Temple and Schur bounds for Cu₄ as a square with coupled diagonals

All 4 sites are Cu²⁺ (s = 1/2). H = Σ J Sᵢ·Sⱼ over 6 bonds (model values, cm⁻¹):
J = 50 on 2–3
J = 40 on 1–2, 1–4, 3–4
J = −20 on 1–3, 2–4
Bound E(S), the lowest energy of total spin S, and find the ground state's spin.

Bounds are rounded outwards (lower ones down, upper ones up), and the terms of Schur's sum are rounded up. Errors and differences come from the printed numbers.

With S(…) summing spins, H is H₀ = −20 S₁·S₃ − 20 S₂·S₄ + 40 S(1,3)·S(2,4) plus V = 10 S₂·S₃. If S(1,3) and S(2,4) have spins a and b, H₀ has Kambe's levels ε = −30 a(a+1) − 30 b(b+1) + 20 S(S+1) + 30. Also 10 S₂·S₃ ≥ −10×(1/2)×(1/2 + 1) = −7.5.

By Weyl, a sector's nth level is at least its nth ε − 7.5; ρ is this bound for n = 2. Its first Kambe state has ⟨H⟩ = η ≥ E, where each bond of V adds J × projection factors × the dot product of the groups it joins. V's squared elements w to other states follow from 6j symbols, and only nonzero ones are listed. Temple gives E ≥ η − Σw/(ρ − η) if η < ρ. The Schur complement gives E ≥ L if L < ρ and Σ w/(ε − 7.5 − L) ≤ η − L.

S = 1, 3 multiplets: (a, b) = (1, 1) at ε = −50, (0, 1) at 10, (1, 0) at 10.
  η = −50 + 10×(1/2)×(1/2)×(−1) = −52.5, and ρ = 2.5.
  To (0, 1) at 10: w = 10²×1/8 = 12.5
  To (1, 0) at 10: w = 10²×1/8 = 12.5
  Temple: E ≥ −52.5 − 25/55 ≥ −52.955.
  Schur: L = −52.951 works, as 12.5/55.451 + 12.5/55.451 ≤ 0.22543 + 0.22543 = 0.45086 ≤ 0.451.

S = 0, 2 multiplets: (a, b) = (1, 1) at ε = −90, (0, 0) at 30.
  η = −90 + 10×(1/2)×(1/2)×(−2) = −95, and ρ = 22.5.
  To (0, 0) at 30: w = 10²×3/16 = 18.75
  Temple: E ≥ −95 − 18.75/117.5 ≥ −95.160.
  Schur: L = −95.16 works, as 18.75/117.66 ≤ 0.1594 ≤ 0.16.

Diagonalization certifies −52.9139 ≤ E(1) ≤ −52.9138. Errors from that upper end, relative to η − E ≈ −52.5 + 52.9138 = 0.4138, with Schur and Ritz keeping the lowest Kambe states exactly:
  Weyl: ≥ −57.5 (1108%)
  Temple: ≥ −52.955 (10%)
  1 state: ≥ −52.951 (9.0%), ≤ −52.5 (100%)
Second-order perturbation theory, −52.5 − 12.5/60 − 12.5/60 ≈ −52.9167, is too low by 0.70% of η − E.

For other spins Weyl gives E(2) ≥ 22.5 from (1, 1). So S = 0 is lowest, by between −52.9139 + 95 = 42.0861 and −52.9138 + 95.16 = 42.2462 cm⁻¹.